Ground-state phase diagram of the Ising model on the rectangular lattice

The infinite rectangular lattice consists of the integer points (x, y), with metric R² = x² + 2y². Each site has a spin σ = ±1, and H = Σ J σᵢσⱼ − Σ h σᵢ, counting each pair once, with couplings labelled by symmetry class.

class | R² | example | pairs per site
1 | 1 | (0,0) to (1,0) | 1
2 | 2 | (0,0) to (0,1) | 1
9 | 12 | (0,0) to (2,2) | 2

Bound the ground-state energy per site, E₀, for all real J₁, J₂, J₉ and h.

With spatial averages M = ⟨σ⟩ and C = ⟨σᵢσⱼ⟩, the energy per site is E = −hM + J₁C₁ + J₂C₂ + 2J₉C₉. An inequality that holds in every state of a small cluster can be averaged over all the cluster's symmetry images. That makes it a linear constraint on these moments in any configuration, periodic or not. Below, a, b, c, … are the values on a cluster's sites, in order, and brackets give the classes of their pairs. A star marks the image under reversal of all spins.

On the pair a (0,0), b (2,2) [in class 9], L₁ = ⟨(1−a)(1−b)⟩ = 1 − 2M + C₉ ≥ 0.
On (0,0), (0,1) [in class 2], L₂ = ⟨(1−a)(1−b)⟩ = 1 − 2M + C₂ ≥ 0.
On (0,0), (1,0) [in class 1], L₃ = ⟨(1−a)(1−b)⟩ = 1 − 2M + C₁ ≥ 0.
On the straight row a (0,0), b (1,1), c (2,2) [ab, bc in a further class 3, with R² = 3; ac in 9], ⟨(a−b+c)²⟩ = 3 + 2C₉ − 4C₃ ≥ 1, as the sum is odd, so 1 + C₉ − 2C₃ ≥ 0. On the rectangle a (0,0), b (1,0), c (0,1), d (1,1) [ab, cd in 1; ac, bd in 2; ad, bc in 3], ⟨(a+b+c+d−1)²⟩ = 5 − 8M + 4C₁ + 4C₂ + 4C₃ ≥ 1, so 1 − 2M + C₁ + C₂ + C₃ ≥ 0. Adding these two with weights 1 and 2 cancels C₃ and leaves L₄ = 3 − 4M + 2C₁ + 2C₂ + C₉ ≥ 0.
On a (2,0), b (1,0), c (1,1), d (0,1), e (0,2) [ab, cd in 1; bc, de in 2; ea in 9], one of a = b, b = c, c = d, d = e, e ≠ a must fail. Their failure rates obey 2(1 − C₁)/2 + 2(1 − C₂)/2 + (1 + C₉)/2 ≥ 1, or L₅ = 3 − 2C₁ − 2C₂ + C₉ ≥ 0.
On a (2,0), b (1,0), c (0,0), d (0,−1), e (2,1) [ab, bc in 1; cd, ea in 2; de in 9], one of a = b, b = c, c ≠ d, d ≠ e, e ≠ a must fail. Their failure rates obey 2(1 − C₁)/2 + 2(1 + C₂)/2 + (1 + C₉)/2 ≥ 1, or L₆ = 3 − 2C₁ + 2C₂ + C₉ ≥ 0.
On a (0,0), b (0,1), c (0,2), d (2,0), e (1,0) [de, ea in 1; ab, bc in 2; cd in 9], one of a = b, b = c, c ≠ d, d ≠ e, e ≠ a must fail. Their failure rates obey 2(1 − C₂)/2 + (1 + C₉)/2 + 2(1 + C₁)/2 ≥ 1, or L₇ = 3 + 2C₁ − 2C₂ + C₉ ≥ 0.

These and their starred images, with the obvious 1 − C₁ ≥ 0, 1 − C₂ ≥ 0 and 1 − C₉ ≥ 0, enclose a polytope with 15 vertices, listed here up to reversal. As E is linear, its least value at a vertex bounds E₀ from below.

vertex | k with Lₖ = 0 | M | C₁ | C₂ | C₉ | E
I | 1, 2, 3, 5 | 1 | 1 | 1 | 1 | J₁ + J₂ + 2J₉ − h
II | 2, 2*, 6 | 0 | 1 | −1 | 1 | J₁ − J₂ + 2J₉
III | 3, 3*, 7 | 0 | −1 | 1 | 1 | J₂ + 2J₉ − J₁
IV | 2, 2*, 3, 3*, 4, 4* | 0 | −1 | −1 | 1 | 2J₉ − J₁ − J₂
V | 1, 2, 6 | 1/3 | 1 | −1/3 | −1/3 | (3J₁ − J₂ − 2J₉ − h)/3
VI | 1, 3, 7 | 1/3 | −1/3 | 1 | −1/3 | (3J₂ − J₁ − 2J₉ − h)/3
VII | 1, 1*, 5, 6 | 0 | 1 | 0 | −1 | J₁ − 2J₉
VIII | 1, 1*, 5, 7 | 0 | 0 | 1 | −1 | J₂ − 2J₉
IX | 1, 1*, 2, 2*, 4, 4*, 6 | 0 | 0 | −1 | −1 | −J₂ − 2J₉
X | 1, 1*, 3, 3*, 4, 4*, 7 | 0 | −1 | 0 | −1 | −J₁ − 2J₉
XI | 1, 2, 3, 4 | 1/3 | −1/3 | −1/3 | −1/3 | (−J₁ − J₂ − 2J₉ − h)/3

Periodic structures realize these:
I: σ = +1 everywhere.
II: σ = −1 only where y ≡ 0 mod 2 (2-site cell).
III: σ = −1 only where x ≡ 0 mod 2 (2-site cell).
IV: σ = −1 only where x + y ≡ 0 mod 2 (2-site cell).
V: σ = −1 only where y ≡ 0 mod 3 (3-site cell).
VI: σ = −1 only where x ≡ 0 mod 3 (3-site cell).
VII: σ = −1 only where y ≡ 0, 1 mod 4 (4-site cell).
VIII: σ = −1 only where x ≡ 0, 1 mod 4 (4-site cell).
IX: σ = −1 only where x + 2y ≡ 0, 1 mod 4 (4-site cell).
X: σ = −1 only where 2x + y ≡ 0, 1 mod 4 (4-site cell).
XI: σ = −1 only where 3x + 2y ≡ 0, 1 mod 6 (6-site cell).

As all 15 are realized, the bound is always exact. A realized vertex is a ground state wherever no adjacent vertex (in brackets) is lower, for example:
IX: J₁ + 4J₉ ≥ 0 (II), 4J₉ ≥ J₁ (IV), 3J₁ + 2J₂ + 4J₉ ≥ h (V), 3J₁ + 2J₂ + 4J₉ + h ≥ 0 (V*), J₁ + J₂ ≥ 0 (VII), J₂ ≥ J₁ (X), 2J₂ + 4J₉ ≥ J₁ + h (XI), 2J₂ + 4J₉ + h ≥ J₁ (XI*).
X: J₂ + 4J₉ ≥ 0 (III), 4J₉ ≥ J₂ (IV), 2J₁ + 3J₂ + 4J₉ ≥ h (VI), 2J₁ + 3J₂ + 4J₉ + h ≥ 0 (VI*), J₁ + J₂ ≥ 0 (VIII), J₁ ≥ J₂ (IX), 2J₁ + 4J₉ ≥ J₂ + h (XI), 2J₁ + 4J₉ + h ≥ J₂ (XI*).
XI: 2J₁ + 2J₂ + 4J₉ ≥ h (I), 8J₉ + h ≥ 2J₁ + 2J₂ (IV), J₁ + h ≥ 2J₂ + 4J₉ (IX), J₂ + h ≥ 2J₁ + 4J₉ (X).

The last table starts from the box in which each moment has its own range, and admits the Lₖ by cluster size. It counts the region's vertices and those that a structure realizes. The searches whose results were kept took 0.04 s, with candidate clusters and inequalities already listed.

inequalities | vertices | realized | relative volume
none | 16 | 2 | 4.36
up to 2 sites | 9 | 5 | 1.09
up to 4 sites | 12 | 9 | 1.08
up to 5 sites | 15 | 15 | 1.00